Bottom of the lowest band, from local energies, in a hexagonal lattice with plane group p3m1

A particle in the infinite continuum has H = −∇² + V, where

V = 0.05 C₁ − 0.1 C₂ − 0.05 C₃
C₁ = cos x + cos y + cos(x − y)
C₂ = sin x − sin y − sin(x − y)
C₃ = cos(3x − 2y) + cos(3x − y) + cos(2x − 3y) + cos(2x + y) + cos(x − 3y) + cos(x + 2y)

The coordinates are the phases bᵢ·r of the cell's reciprocal basis, so ∇² = ∂x² + ∂x∂y + ∂y², with energies in units of ħ²b₁²/2m. Reciprocal vectors G = (h, j) have integer entries, and |G|² = h² + hj + j². Bound the least energy E₀, which is measured from V's mean.

Bounds are rounded outwards (lower ones down, upper ones up). Percentages come from the printed numbers.

Term by term V ≥ −(0.05×3 + 0.1×3 + 0.05×6) = −0.75, and subdividing the cell proves V ≥ v = −0.369. To improve on E₀ ≥ −0.369, write H = (∇ + ∇S)†·(∇ + ∇S) + ε, with S real and periodic. Here ε = V + ∇²S − |∇S|² is the local energy of exp(−S). The first term is nonnegative and annihilates exp(−S), so min ε ≤ E₀ ≤ max ε (Barta).

Build S from C₁, C₂ and C₃. Each symmetrized wave C below has −∇²C = tC, so its coefficient in ∇Cᵢ·∇Cⱼ is that in CᵢCⱼ times (tᵢ + tⱼ − t)/2.

wave | t | size at most
C₁ | 1 | 3
C₂ | 1 | 3
C₃ | 7 | 6
C₄ = cos(2x − y) + cos(x − 2y) + cos(x + y) | 3 | 3
C₅ = cos 2x + cos 2y + cos(2x − 2y) | 4 | 3
C₆ = sin 2x − sin 2y − sin(2x − 2y) | 4 | 3
C₇ = sin(3x − 2y) − sin(3x − y) + sin(2x − 3y) − sin(2x + y) − sin(x − 3y) + sin(x + 2y) | 7 | 6
C₈ = cos 3x + cos 3y + cos(3x − 3y) | 9 | 3
C₉ = sin 3x − sin 3y − sin(3x − 3y) | 9 | 3
C₁₀ = cos(4x − 2y) + cos(2x − 4y) + cos(2x + 2y) | 12 | 3
C₁₁ = cos(4x − 3y) + cos(4x − y) + cos(3x − 4y) + cos(3x + y) + cos(x − 4y) + cos(x + 3y) | 13 | 6
C₁₂ = sin(4x − 3y) − sin(4x − y) + sin(3x − 4y) − sin(3x + y) − sin(x − 4y) + sin(x + 3y) | 13 | 6
C₁₃ = cos 4x + cos 4y + cos(4x − 4y) | 16 | 3
C₁₄ = cos(5x − 4y) + cos(5x − y) + cos(4x − 5y) + cos(4x + y) + cos(x − 5y) + cos(x + 4y) | 21 | 6
C₁₅ = cos 5x + cos 5y + cos(5x − 5y) | 25 | 3
C₁₆ = cos(6x − 3y) + cos(3x − 6y) + cos(3x + 3y) | 27 | 3
C₁₇ = cos(6x − 4y) + cos(6x − 2y) + cos(4x − 6y) + cos(4x + 2y) + cos(2x − 6y) + cos(2x + 4y) | 28 | 6

C₁² = 3/2 + C₁ + C₄ + (1/2) C₅, so |∇C₁|² = 3/2 + (1/2) C₁ − (1/2) C₄ − (1/2) C₅
C₁C₂ = −C₂ + (1/2) C₆, so ∇C₁·∇C₂ = −(1/2) C₂ − (1/2) C₆
C₁C₃ = C₄ + C₅ + (1/2) C₃ + C₈ + C₁₀ + (1/2) C₁₁, so ∇C₁·∇C₃ = (5/2) C₄ + 2 C₅ + (1/4) C₃ − (1/2) C₈ − 2 C₁₀ − (5/4) C₁₁
C₂² = 3/2 − C₁ + C₄ − (1/2) C₅, so |∇C₂|² = 3/2 − (1/2) C₁ − (1/2) C₄ + (1/2) C₅
C₂C₃ = C₆ + (1/2) C₇ − C₉ − (1/2) C₁₂, so ∇C₂·∇C₃ = 2 C₆ + (1/4) C₇ + (1/2) C₉ + (5/4) C₁₂
C₃² = 3 + C₁ + C₄ + C₃ + C₁₀ + C₁₃ + C₁₄ + C₁₅ + C₁₆ + (1/2) C₁₇, so |∇C₃|² = 21 + (13/2) C₁ + (11/2) C₄ + (7/2) C₃ + C₁₀ − C₁₃ − (7/2) C₁₄ − (11/2) C₁₅ − (13/2) C₁₆ − (7/2) C₁₇

For S = s₁C₁ + s₂C₂ + s₃C₃, ε has mean −1.5 s₁² − 1.5 s₂² − 21 s₃², and its terms include C₁ times 0.05 − s₁ − 0.5 s₁² + 0.5 s₂² − 6.5 s₃², C₂ times −0.1 − s₂ + s₁s₂ and C₃ times −0.05 − 7 s₃ − 0.5 s₁s₃ − 3.5 s₃².

The coefficients 0.05, −0.1 and −1/140 would make ∇²S cancel V. Tuned for a term-by-term estimate, S = 0.053 C₁ − 0.1 C₂ − 0.007 C₃ gives
ε = −0.0202425 + 0.000277 C₁ − 0.0053 C₂ − 0.000986 C₃ + 0.00799 C₄ − 0.0021115 C₅ − 0.0081 C₆ − 0.00035 C₇ − 0.000371 C₈ − 0.0007 C₉ − 0.001533 C₁₀ − 0.0009275 C₁₁ − 0.00175 C₁₂ + 0.000049 C₁₃ + 0.0001715 C₁₄ + 0.0002695 C₁₅ + 0.0003185 C₁₆ + 0.0001715 C₁₇.
The waves add up to at most 0.10720 in size, so E₀ ≥ −0.1275.

Tuned for the true minimum, S = 0.043 C₁ − 0.1 C₂ − 0.007 C₃ gives
ε = −0.0188025 + 0.010757 C₁ − 0.0043 C₂ − 0.001021 C₃ + 0.00716 C₄ − 0.0028715 C₅ − 0.0071 C₆ − 0.00035 C₇ − 0.000301 C₈ − 0.0007 C₉ − 0.001253 C₁₀ − 0.0007525 C₁₁ − 0.00175 C₁₂ + 0.000049 C₁₃ + 0.0001715 C₁₄ + 0.0002695 C₁₅ + 0.0003185 C₁₆ + 0.0001715 C₁₇.
At (0, π), ε ≈ −0.0450, and subdivision proves −0.0495 ≤ ε ≤ 0.017 everywhere.

Since min ε is concave in S, it can be maximized numerically, and then proved by subdivision. The listed waves join S in order of their terms' sizes in the last ε above. The shortfall is measured from the upper end of −0.021681 ≤ E₀ ≤ −0.021680, which Ritz's method and a Schur complement give in 480 fully symmetric functions (the ground state is positive, so it has that symmetry).

waves in S | rounded coefficients of C₁, C₂, C₃ | E₀ ≥ | relative shortfall | time
C₁, C₂ and C₃ | 0.043, −0.11, −0.007 | −0.0482 | 122% | 40 ms
+ C₄, C₆ | 0.057, −0.10, −0.007 | −0.0341 | 57% | 44 ms
+ C₅, C₁₁, C₁₂ | 0.050, −0.10, −0.007 | −0.0260 | 20% | 59 ms
+ C₇, C₉, C₁₀, C₁₄, C₁₇ | 0.052, −0.10, −0.007 | −0.0236 | 8.9% | 0.1 s
+ C₈, C₁₃, C₁₅, C₁₆ | 0.053, −0.10, −0.007 | −0.02221 | 2.4% | 0.1 s
+ 17 more from the previous row's ε | 0.053, −0.10, −0.007 | −0.02193 | 1.2% | 0.8 s

The dual of the first row minimizes the energy over densities subject only to the uncertainty relation ⟨−∇²⟩ ≥ (1/4) ⟨C₁⟩²/⟨3/2 + (1/2) C₁ − (1/2) C₄ − (1/2) C₅⟩ and those for other mixtures of C₁, C₂ and C₃. These means are uncertified:

mean of | relaxed density | ground state
C₁ | −0.40 | −0.18
C₂ | 0.68 | 0.34
C₃ | 0.21 | 0.04
−∇² | 0.050 | 0.023

Second-order perturbation theory gives −0.05²×(3/2)/1 − 0.1²×(3/2)/1 − 0.05²×3/7 ≈ −0.01982, which is provably too high, by about 8.6% of |E₀|.